Conditions for an energy difference from 2-RDM bounds: one C=C bond and one C–C π bond of [3]dendralene with its C3–C4 bond stretched to 1.85 Å

[3]dendralene (C₆H₈, SMILES C=CC(=C)C=C, with its heavy atoms numbered from the left), with its C3–C4 bond stretched from 1.34 to 1.85 Å. Bond lengths in Å: C1–C2 1.33. We keep 6 electrons in 6 atom-centred combinations of RHF/6-31G orbitals, and freeze the other 38. They are 1 = sp(C3→C4), 2 = sp(C4→C3), 3 = p(C1), 4 = p(C2), 5 = p(C3), 6 = p(C4).

H = Σ h_pq E_pq + ½ Σ (pq|rs)(E_pq E_rs − δ_qr E_ps), where E_pq = a_p†a_q + b_p†b_q, and a and b annihilate up and down electrons. Our bounds are for this finite model, defined by these rounded integrals, with h_pq = h_qp, (pq|rs) = (qp|rs) = (rs|pq) and all others zero. Repulsion integrals under 2 were replaced by their mean field. All energies are in millihartree.
h11 = −2173, h22 = −2022, h33 = −1323, h44 = −1636, h55 = −1910, h66 = −1726, h12 = −260, h13 = 7, h14 = −40, h15 = −8, h16 = 3, h23 = 1, h24 = 2, h25 = 1, h26 = −5, h34 = −135, h35 = −1, h36 = −6, h45 = −92, h46 = 5, h56 = −42
(11|11) = 753, (11|22) = 417, (11|33) = 188, (11|44) = 294, (11|55) = 576, (11|66) = 318, (22|22) = 717, (22|33) = 139, (22|44) = 201, (22|55) = 317, (22|66) = 539, (33|33) = 604, (33|44) = 331, (33|55) = 198, (33|66) = 129, (44|44) = 628, (44|55) = 305, (44|66) = 179, (55|55) = 586, (55|66) = 265, (66|66) = 537
(12|12) = 11, (15|15) = 61, (16|16) = 2, (25|25) = 2, (26|26) = 52, (34|34) = 6, (45|45) = 3, (56|56) = 4
(11|12) = −2, (11|14) = −5, (11|15) = 4, (11|16) = 2, (11|34) = −5, (11|35) = 3, (11|45) = −10, (11|46) = 2, (11|56) = −14, (22|14) = −2, (22|23) = 2, (22|26) = 3, (22|34) = −2, (22|36) = 5, (22|45) = −3, (22|56) = −11, (33|12) = −2, (33|15) = 2, (33|34) = −12, (33|35) = 3, (33|36) = 4, (33|45) = −3, (33|46) = −2, (33|56) = −2, (44|12) = −3, (44|15) = 3, (44|34) = −13, (44|35) = 2, (44|45) = −8, (44|56) = −5, (55|12) = −9, (55|14) = −2, (55|15) = 3, (55|34) = −4, (55|35) = 4, (55|45) = −6, (55|46) = 2, (55|56) = −17, (66|12) = −7, (66|26) = 3, (66|34) = −2, (66|36) = 4, (66|56) = −13
(12|56) = 5, (14|15) = −4, (15|16) = 3, (15|25) = 2, (15|26) = 13, (16|25) = 2, (16|26) = 2, (25|26) = 3

Let Δ be the energy of the lowest doublet with 7 electrons less that of the lowest singlet with 6, which is the energy of attaching an electron within these orbitals. The difference of two lower bounds only estimates Δ. A rigorous window takes each lower bound against the other state's upper bound, so its width is the sum of the two gaps. Which conditions narrow it? The variational 2-RDM (two-electron reduced density matrix) lower bound, or bootstrap, is a semidefinite program. Its unknowns are the one- and two-body moments (expectation values), and it minimizes ⟨H⟩ under conditions that the true state meets. The moments that it finds, the minimizer, need not be those of any state. They can be taken real, and averaged over spin rotations. For an open shell, averaging over rotations makes the program smaller but the bound weaker. We start with the sum rules ⟨N⟩ = 6, ⟨E_pq N⟩ = 6⟨E_pq⟩ and ⟨S²⟩ = 0 for the singlet, or ⟨N⟩ = 7, ⟨E_pq N⟩ = 7⟨E_pq⟩ and ⟨S²⟩ = ¾ for the doublet, and with ⟨O†O⟩ ≥ 0 for every O that removes two electrons (the P condition), adds two (Q) or moves one (G). At each step we try further conditions, going on to larger ones, up to a limit, if none gains much. We shortlist them by their results, and from that list keep for both states the cheapest that narrows the window at least half as much as the best. Where a cost differs between the states we give the larger.

For orbital 1, say, α1 = a1†a1, β1 = b1†b1, α1′ = 1 − α1, n1 = E11, m1 = 2 − n1, q1 = n1 − 1, S1 is its spin, and s1 projects on single occupation. Numbers are computed in floating point unless they are called proved. Proved bounds are rounded outwards. Unproved energies and gains can be off by 1 in their last digit, as we round them so that they add up. Working uses the printed numbers, an expectation value given without working uses the unrounded moments, and a 0 may be a small number rounded.

The upper bounds come from trial states. Their main configurations are given as the number of electrons in each orbital, with their weights rounded down.
With 6 electrons, the lowest singlet eigenvector is at −7218.422, with 111111 31.2%, 021111 9.4%, 201111 8.2%, 112011 6.6%, 110211 6.1%, 111102 5.1%.
With 7 electrons, the lowest doublet eigenvector is at −7058.882, with 111112 15.8%, 111121 11.6%, 201112 6.8%, 112111 6.4%, 111211 6.0%, 021121 5.8%.
They put Δ at 159.540.

Step 1. P, Q and G leave gaps of 7.339 and 13.871. So the difference of the two lower bounds has an error of −6.532, and the window on Δ has width 21.210.

We look at the singlet. We show a few of the moments, rounded, in units of 10⁻⁴. We mostly pick ones that differ a lot from the trial state's, or that a test below depends on.
moment | meaning | trial state | minimizer
S3·S5 | spin correlation of p(C1) and p(C3) | 558 | 745
S3·S6 | spin correlation of p(C1) and p(C4) | −1142 | −1458
S4·S5 | spin correlation of p(C2) and p(C3) | −864 | −1190
S4·S6 | spin correlation of p(C2) and p(C4) | 518 | 654
E54 | an electron from p(C2) to p(C3) | 3227 | 3449
E51² | a pair from sp(C3→C4) to p(C3) | −165 | −286
E64m4 | an electron from p(C2) to p(C4), times holes in p(C2) | −307 | −192
Against the trial state, the minimizer changes the terms of H that move no electrons by −12.93. Among the others, it saves most on moving an electron from p(C2) to p(C3) (−5.07).

To find the numbered tests, we scan thousands of simple inequalities at the minimizer, and pick a few that it breaks, favouring short ones with a large estimated gain. For contrast, we sometimes add one that it meets.

(1) W = 8 S1·S2 + 3 S1·S6 vanishes unless sp(C3→C4) has an unpaired electron. If only orbital 2 has one too, W ≥ −6, and if only 6 has, W ≥ −9/4. If both have, W is 11/4 in the quartet and −25/4 or ¾ in the doublets. So W ≥ −(25/4) s1.
⟨(25/4) s1 + 8 S1·S2 + 3 S1·S6⟩ = (25/4)(6247) + 8(−4610) + 3(−627) ≈ 283, so it holds. The trial state gives 678.

Erdahl's T2 condition is ⟨O†O + OO†⟩ ≥ 0 for any sum O of products of a creator followed by two annihilators. The three-body terms cancel.
(2) This tests the amplitude for moving an electron from p(C1) to p(C3) with the T2 operators u = b6†a3a4, v = b4†a3a4 and w = b6†a4a5, writing (u,v) for ⟨u†v + vu†⟩.
(u,u) = ⟨α3α4β6′ + α3′α4′β6⟩ = ⟨¼ + ¼ q3q4 − ¼ q3q6 − ¼ q4q6 + ⅓ S3·S4 + ⅓ S3·S6 + ⅓ S4·S6⟩ = 96
(v,v) = ⟨α3α4β4′ + α3′α4′β4⟩ = ⟨½ s4 + ⅔ S3·S4⟩ = 336
(w,w) = ⟨α4α5β6′ + α4′α5′β6⟩ = ⟨¼ + ¼ q4q5 − ¼ q4q6 − ¼ q5q6 + ⅓ S4·S5 + ⅓ S4·S6 + ⅓ S5·S6⟩ = 1018
(u,v) = ⟨b6†b4 − b6†b4α3 − b6†b4α4⟩ = ⟨−⅓ E64 + ½ E64m4 − ⅓ E64q3 − ⅙ E34E63⟩ = 148
(u,w) = ⟨−a5†a3α4 + a5†a3β6⟩ = ⟨⅙ E53 − ⅙ E53q4 + ⅓ E53q6 + ⅙ E43E54 + ⅙ E63E56⟩ = 307
(v,w) = ⟨a3†b6†b4a5⟩ = ⟨⅙ E34E65 + ⅓ E64E35⟩ = 98
For O = 4u − v − w, (O,O) = 16(96) + 336 + 1018 − 8(148) − 8(307) + 2(98) = −554, which is impossible. The trial state gives 364.

We look at the doublet. The unit is now 10⁻³.
moment | meaning | trial state | minimizer
s4 | p(C2) singly occupied | 604 | 629
S2·S6 | spin correlation of sp(C4→C3) and p(C4) | 18 | 38
S4·S5 | spin correlation of p(C2) and p(C3) | −139 | −174
E54 | an electron from p(C2) to p(C3) | 518 | 523
E43m3 | an electron from p(C1) to p(C2), times holes in p(C1) | 221 | 200
Against the trial state, the minimizer changes the terms of H that move no electrons by −26.70. Among the others, it saves most on moving an electron from p(C2) to p(C3) (−1.41), then a pair from sp(C3→C4) to p(C3) (−1.11), then an electron from sp(C3→C4) to p(C2) (−0.76).

T1 is like T2, but for products of three annihilators.
(3) This tests the amplitude for moving an electron from p(C1) to p(C2) with the T1 operators u = a3b3a4, v = a3a4b4 and w = a3a5b5.
(u,u) = ⟨α3β3α4 + α3′β3′α4′⟩ = ⟨½ − ½ s3 + ½ q3q4⟩ = 500 − ½(637) + ½(−207) = 78
(v,v) = ⟨α3α4β4 + α3′α4′β4′⟩ = ⟨½ − ½ s4 + ½ q3q4⟩ = 500 − ½(629) + ½(−207) = 82
(w,w) = ⟨α3α5β5 + α3′α5′β5′⟩ = ⟨½ − ½ s5 + ½ q3q5⟩ = 500 − ½(606) + ½(45) = 219.5
(u,v) = ⟨b4†b3 − b4†b3α3 − b4†b3α4⟩ = ⟨−½ E43n4 + ½ E43m3⟩ = −½(371) + ½(200) = −85.5
(u,w) = ⟨−a5†b5†b3a4⟩ = ⟨−½ E53E54⟩ = −½(−17) = 8.5
(v,w) = ⟨a5†b5†b4a4⟩ = ⟨½ E54²⟩ = ½(65) = 32.5
For O = 5u + 5v − w, (O,O) = 25(78) + 25(82) + 219.5 + 50(−85.5) − 10(8.5) − 10(32.5) = −465.5, which is impossible. The trial state gives 169.

(4) X = q3 + q4, the electrons in p(C1) and p(C2) less 2, takes integer values, so X² ≥ X.
⟨X⟩ = ⟨q3 + q4⟩ = 267 + 64 = 331
⟨X²⟩ = ⟨2 − s3 − s4 + 2 q3q4⟩ = 2000 − 637 − 629 + 2(−207) = 320
⟨½X(X − 1)⟩ = ½(320) − ½(331) = −5.5, which is impossible. The trial state gives 14.6.

T2′ extends T2 by letting each of its two squares add its own single annihilators, on any of the same orbitals, to O. Braces limit O to some orbitals. Three sets in braces give the orbitals for each of O's three factors. Doublet or quartet limits O to that spin. We can ask that a few orbitals have a positive reduced density matrix, with only the electron numbers and spins that the other orbitals can complete. Its higher moments are new unknowns, shared with any other condition on those orbitals.
A condition's cost is its number of Lagrange multipliers: one for an equation or inequality, and r(r + 1)/2 for each spin block with r rows, which makes 2034 for P, Q and G. Its gain is the rise in the bound when we add it and solve again.
To search for good orbitals for a type of condition, we estimate the gains of many choices for one state, solve with up to three of the most promising, and list the best for that state. Other candidates may just take the orbitals of a numbered test. In all we solve with 15 conditions, and list 10.
condition | cost | singlet's gain | doublet's gain | error | width
(2) with any coefficients | 6 | 0.251 | 0.000 | −6.783 | 20.959
density matrix of {3,4} | 15 | 0.043 | 0.432 | −6.143 | 20.735
(4) for every choice of orbitals | 15 | 0.000 | 0.151 | −6.381 | 21.059
T1 on {3}{4,5}{3,4,5} | 22 | 0.136 | 2.168 | −4.500 | 18.906
T2 on {4,6}†{4}{3,5} | 46 | 0.284 | 0.000 | −6.816 | 20.926
quartet T2 on {4,5}†{3,5,6}{4,5,6} | 78 | 0.058 | 0.182 | −6.408 | 20.970
T2′ on {1,2} | 81 | 0.000 | 0.000 | −6.532 | 21.210
T2 on {1,3,4,5,6}†{2}{1,2} | 135 | 0.078 | 0.411 | −6.199 | 20.721
T1 on {3,5}{3,4,5}{4,5,6} | 146 | 0.523 | 3.255 | −3.800 | 17.432
quartet T1 | 210 | 0.892 | 0.550 | −6.874 | 19.768
We keep T1 on {3}{4,5}{3,4,5}, and the gaps become 7.203 and 11.703.

Step 2. The doublet has the larger gap. The unit is now 10⁻⁴.
moment | meaning | trial state | minimizer
S1·S5 | spin correlation of sp(C3→C4) and p(C3) | 199 | 401
S2·S6 | spin correlation of sp(C4→C3) and p(C4) | 175 | 382
S4·S5 | spin correlation of p(C2) and p(C3) | −1391 | −1687
E41 | an electron from sp(C3→C4) to p(C2) | 952 | 1084
E54 | an electron from p(C2) to p(C3) | 5179 | 5313

The negative eigenvalues of the whole T1 matrix, over spin orbitals, add up to −2563 in those units, with most weight on products of the orbitals 126 (8%), 345 (7%), 125 (6%) and 134 (5%). Those of T2 add up to −12434, led by 2†12 (2%), 3†34 (2%), 1†12 (2%) and 5†34 (2%).

We solve with 24 conditions, and list 9.
condition | cost | singlet's gain | doublet's gain | error | width
T2′ on {1,2} | 81 | 0.000 | 0.000 | −4.500 | 18.906
T1 on {1,2}{1,2}{3,4,5,6} | 146 | 0.128 | 0.923 | −3.705 | 17.855
quartet T1 | 210 | 0.879 | 0.546 | −4.833 | 17.481
quartet T2 on {1,2,4,5,6}†{1,5,6}{2,5,6} | 465 | 1.799 | 0.695 | −5.604 | 16.412
quartet T2 on {1,3,4,5,6}†{3,5,6}{4,5,6} | 465 | 0.994 | 0.807 | −4.687 | 17.105
T2′ on {1,2,6} | 606 | 0.102 | 0.173 | −4.429 | 18.631
T1 on {1,2,4,5,6} | 875 | 3.399 | 3.170 | −4.729 | 12.337
T1 on {1,4,5}{2,4,5}{1,3,4,6} | 1126 | 1.872 | 2.734 | −3.638 | 14.300
T2 on {3,4,5,6}†{1,2}{1,3,4} | 1200 | 0.681 | 1.180 | −4.001 | 17.045
We keep T1 on {1,2,4,5,6}, and the gaps become 3.804 and 8.533.

Step 3. The doublet has the larger gap.
moment | meaning | trial state | minimizer
q4q6 | excess electrons in p(C2) times excess electrons in p(C4) | 10 | 276
S2·S3 | spin correlation of sp(C4→C3) and p(C1) | 21 | 106
S4·S5 | spin correlation of p(C2) and p(C3) | −1391 | −1618
E41 | an electron from sp(C3→C4) to p(C2) | 952 | 1093
E54 | an electron from p(C2) to p(C3) | 5179 | 5295

We solve with 16 conditions, and list 8.
condition | cost | singlet's gain | doublet's gain | error | width
quartet T1 | 210 | 0.037 | 0.232 | −4.534 | 12.068
T2′ on {3,4,5} | 606 | 0.143 | 0.322 | −4.550 | 11.872
quartet T2 on {3,4,5,6}†{1,4,5,6}{3,4,5,6} | 820 | 1.007 | 0.975 | −4.761 | 10.355
T2 on {3,4,5,6}†{3,4}{3,5,6} | 1200 | 0.486 | 0.726 | −4.489 | 11.125
density matrices of {1,3,4,5} and {3,4,5,6} | 1720 | 1.651 | 3.360 | −3.020 | 7.326
all of T1 | 2695 | 1.734 | 4.123 | −2.340 | 6.480
quartet T2 on {2,3,4,5,6}†{1,3,4,5,6}{2,3,4,5,6} | 2850 | 1.521 | 2.378 | −3.872 | 8.438
T2′ on {3,4,5,6} | 2928 | 0.665 | 1.804 | −3.590 | 9.868
We keep the density matrices of {1,3,4,5} and {3,4,5,6}, and the gaps become 2.153 and 5.173.

Step 4. The doublet has the larger gap.
moment | meaning | trial state | minimizer
S1·S6 | spin correlation of sp(C3→C4) and p(C4) | −188 | −294
S2·S3 | spin correlation of sp(C4→C3) and p(C1) | 21 | 118
S2·S5 | spin correlation of sp(C4→C3) and p(C3) | −223 | −352
E41 | an electron from sp(C3→C4) to p(C2) | 952 | 1112
E51² | a pair from sp(C3→C4) to p(C3) | −144 | −231

We solve with 10 conditions, and list 6.
condition | cost | singlet's gain | doublet's gain | error | width
quartet T1 | 210 | 0.022 | 0.145 | −2.897 | 7.159
all of T1 | 2695 | 0.369 | 1.652 | −1.737 | 5.305
quartet T2 on {1,2,4,5,6}†{1,3,4,5,6}{2,3,4,5,6} | 2850 | 0.277 | 1.053 | −2.244 | 5.996
quartet T2 on {1,2,3,4,5}†{1,2,3,4,5}{2,3,4,5,6} | 2850 | 0.197 | 0.935 | −2.282 | 6.194
T2′ on {1,2,5,6} | 2928 | 0.320 | 0.516 | −2.824 | 6.490
T2 on {1,3,4,5,6}†{1,2}{2,3,4,5,6} | 5595 | 0.152 | 1.459 | −1.713 | 5.715
We keep all of T1, and the gaps become 1.784 and 3.521.

In one more step we find no promising test that differs much from the earlier ones. We solve with 7 conditions, but the one that we would keep narrows the window by only 13%. We stop without it.

For comparison, P, Q and G would leave 2.070 and 4.410 with all of T1 at a cost of 2695, or 0.519 and 1.387 with all of T2′ at a cost of 30201.

For the member of the multiplet with Sz = S, which S₊ annihilates, instead of the average over rotations, P, Q and G alone would cost 5772 and leave an energy gap of 5.858 for the doublet.

For the conditions that we kept, the Lagrange multipliers write H as a constant plus terms with nonnegative expectation values (a sum-of-squares certificate, too long to print). Rounding them and the trial states, checking in exact arithmetic and rounding the result outwards proves −7220.206 ≤ E(singlet) ≤ −7218.421 and −7062.404 ≤ E(doublet) ≤ −7058.882.
So 156.017 ≤ Δ ≤ 161.324.